Three lower bounds compared for a cosh-type well in four-dimensional hyperbolic space

(a) A particle in four-dimensional hyperbolic space of curvature −1 has H = −∇² + V with V = 4 cosh²r + 2 sech²r (ħ²/2m = 1), where r is the distance from a fixed point. E₀ is its lowest energy. Bound E₀ by a solvable potential, by a factorization and by Temple's inequality.
(b) As in (a), with V = 9 cosh²r + 2 sech²r.

Bounds are rounded outwards (lower ones down, upper ones up), and energy variances are rounded up. Gaps, percentages and ratios of misses come from the rounded numbers as printed.

(a) The ground state has no node, so work among radial states. Here ∇²ψ = ψ″ + 3ψ′ coth r, with weight sinh³r. Put y = sech²r ∈ (0, 1], so that y′ = −2y tanh r, tanh²r = 1 − y and V = 4/y + 2y.

The Pöschl–Teller potential V₀ = −12y has levels eₙ = 9/4 − (3/2 − 2n)² for n < 3/4, and a continuum from 9/4. Since
  y(V − V₀ − 119/8) = 4 − 119y/8 + 14y² = 14(y − 17/32)² + 25/512 ≥ 0
min–max gives E₀ ≥ 119/8.

For real W(r), integrating ‖ψ′ + Wψ‖² by parts gives H = A†A + U, with A = d/dr + W and U = V + div W − W², where div W = W′ + 3W coth r. As A†A ≥ 0, E₀ ≥ inf U, and a number lies under U if the difference can be written with no negative term. With W = (a + by + ky²) tanh r, U = 4/y + 3a − a² + (a² − 2ab + a + b + 2)y + (2ab − 2ak − b² + 3b − k)y² + (2ak + b² − 2bk + 5k)y³ + (2bk − k²)y⁴ + k²y⁵, and inf U is largest near a = 6.22, b = −6.90 and k = 3.67. For W = (25/4 − 7y + 15y²/4) tanh r,
  div W = 75/4 − 3y/4 − 99y²/4 + 75y³/4 and W² = 625/16 − 2025y/16 + 1467y²/8 − 1187y³/8 + 1065y⁴/16 − 225y⁵/16
  U = 4/y − 325/16 + 2045y/16 − 1665y²/8 + 1337y³/8 − 1065y⁴/16 + 225y⁵/16
  y(U − 497/30) = 4 − 8851y/240 + 2045y²/16 − 1665y³/8 + 1337y⁴/8 − 1065y⁵/16 + 225y⁶/16 = (y − 1/3)²[(y − 7/10)²[(225/16)(y − 4/3)² + 707/64] + 32(y − 3/4)² + 2139/44800 + 9y/320] + (169/2520)(y − 9/13)² ≥ 0
so E₀ ≥ 497/30 > 16.56.

Let E₁ be the next level in this sector. The Pöschl–Teller potential V₀ = −30y has levels eₙ = 9/4 − (7/2 − 2n)² for n < 7/4, and a continuum from 9/4. Since
  y(V − V₀ − 112/5) = 4 − 112y/5 + 32y² = 32(y − 7/20)² + 2/25 ≥ 0
min–max gives E₁ ≥ 112/5. If E₁ ≥ ρ, then (H − E₀)(H − ρ) ≥ 0, so a state of mean energy η < ρ and variance σ² gives Temple's bounds η − σ²/(ρ − η) ≤ E₀ ≤ η.

For ψ = φ = (sech r)^(9/2), (H + 27/4)ψ = (4/y + 107y/4)φ. Averaging over the normalized φ², ⟨yⁿ⁺¹⟩/⟨yⁿ⟩ = (n + 3)/(n + 5), so ⟨1/y²⟩ = 6, ⟨1/y⟩ = 2, ⟨y⟩ = 3/5 and ⟨y²⟩ = 2/5. Then
  (ψ, (H + 27/4)ψ) = ⟨4/y + 107y/4⟩ = 8 + 321/20 = 481/20
  ‖(H + 27/4)ψ‖² = ⟨16/y² + 214 + 11449y²/16⟩ = 96 + 214 + 11449/40 = 23849/40
so η = −27/4 + 481/20 = 173/10 and σ² = 23849/40 − (481/20)² = 7129/400. Thus E₀ ≥ 173/10 − (7129/400)/(112/5 − 173/10) = 28163/2040 > 13.80.

So 16.56 ≤ E₀ ≤ 17.30, a gap of 6.9% of the zero-point energy (10.8). Numerically (uncertified) E₀ ≈ 16.820. On the same scale the lower bounds 14.87, 16.56 and 13.80 miss it by 18%, 2.4% and 28%, and the upper by 4.4%. Here the factorization comes 1.95/0.26 = 7.5 times closer than the solvable potential.

(b) Put y = sech²r ∈ (0, 1], so that y′ = −2y tanh r, tanh²r = 1 − y and V = 9/y + 2y.

The Pöschl–Teller potential V₀ = −20y has levels eₙ = 9/4 − (5/2 − 2n)² for n < 5/4, and a continuum from 9/4. Since
  y(V − V₀ − 225/8) = 9 − 225y/8 + 22y² = 22(y − 225/352)² + 63/5632 ≥ 0
min–max gives E₀ ≥ −4 + 225/8 = 193/8.

With W = (a + by) tanh r, U = 9/y + 3a − a² + (a² − 2ab + a + b + 2)y + (2ab − b² + 3b)y² + b²y³, and inf U is largest near a = 6.18 and b = −2.57. For W = (19/3 − 8y/3) tanh r,
  div W = 19 + 11y/3 − 8y² and W² = 361/9 − 665y/9 + 368y²/9 − 64y³/9
  U = 9/y − 190/9 + 716y/9 − 440y²/9 + 64y³/9
  y(U − 76/3) = 9 − 418y/9 + 716y²/9 − 440y³/9 + 64y⁴/9 = (y − 1/2)²[(1 − y)(104/3 − 64y/9) + 4/3] ≥ 0
so E₀ ≥ 76/3 > 25.33.

The Pöschl–Teller potential V₀ = −42y has levels eₙ = 9/4 − (9/2 − 2n)² for n < 9/4, and a continuum from 9/4. Since
  y(V − V₀ − 198/5) = 9 − 198y/5 + 44y² = 44(y − 9/20)² + 9/100 ≥ 0
min–max gives E₁ ≥ −4 + 198/5 = 178/5.

For ψ = φ = sech⁶r, (H + 18)ψ = (9/y + 44y)φ. Averaging over the normalized φ², ⟨yⁿ⁺¹⟩/⟨yⁿ⟩ = (2n + 9)/(2n + 13), so ⟨1/y²⟩ = 99/35, ⟨1/y⟩ = 11/7, ⟨y⟩ = 9/13 and ⟨y²⟩ = 33/65. Then
  (ψ, (H + 18)ψ) = ⟨9/y + 44y⟩ = 99/7 + 396/13 = 4059/91
  ‖(H + 18)ψ‖² = ⟨81/y² + 792 + 1936y²⟩ = 8019/35 + 792 + 63888/65 = 911823/455
so η = −18 + 4059/91 = 2421/91 and σ² = 911823/455 − (4059/91)² < 14.5. Thus E₀ ≥ 2421/91 − 14.5/(178/5 − 2421/91) > 24.99.

So 25.33 ≤ E₀ ≤ 26.61, a gap of 8.5% of the zero-point energy (15.1). Numerically (uncertified) E₀ ≈ 26.061. On the same scale the lower bounds 24.12, 25.33 and 24.99 miss it by 13%, 4.8% and 7.1%, and the upper by 3.6%. Here the factorization comes 1.071/0.731 ≈ 1.5 times closer than Temple's inequality.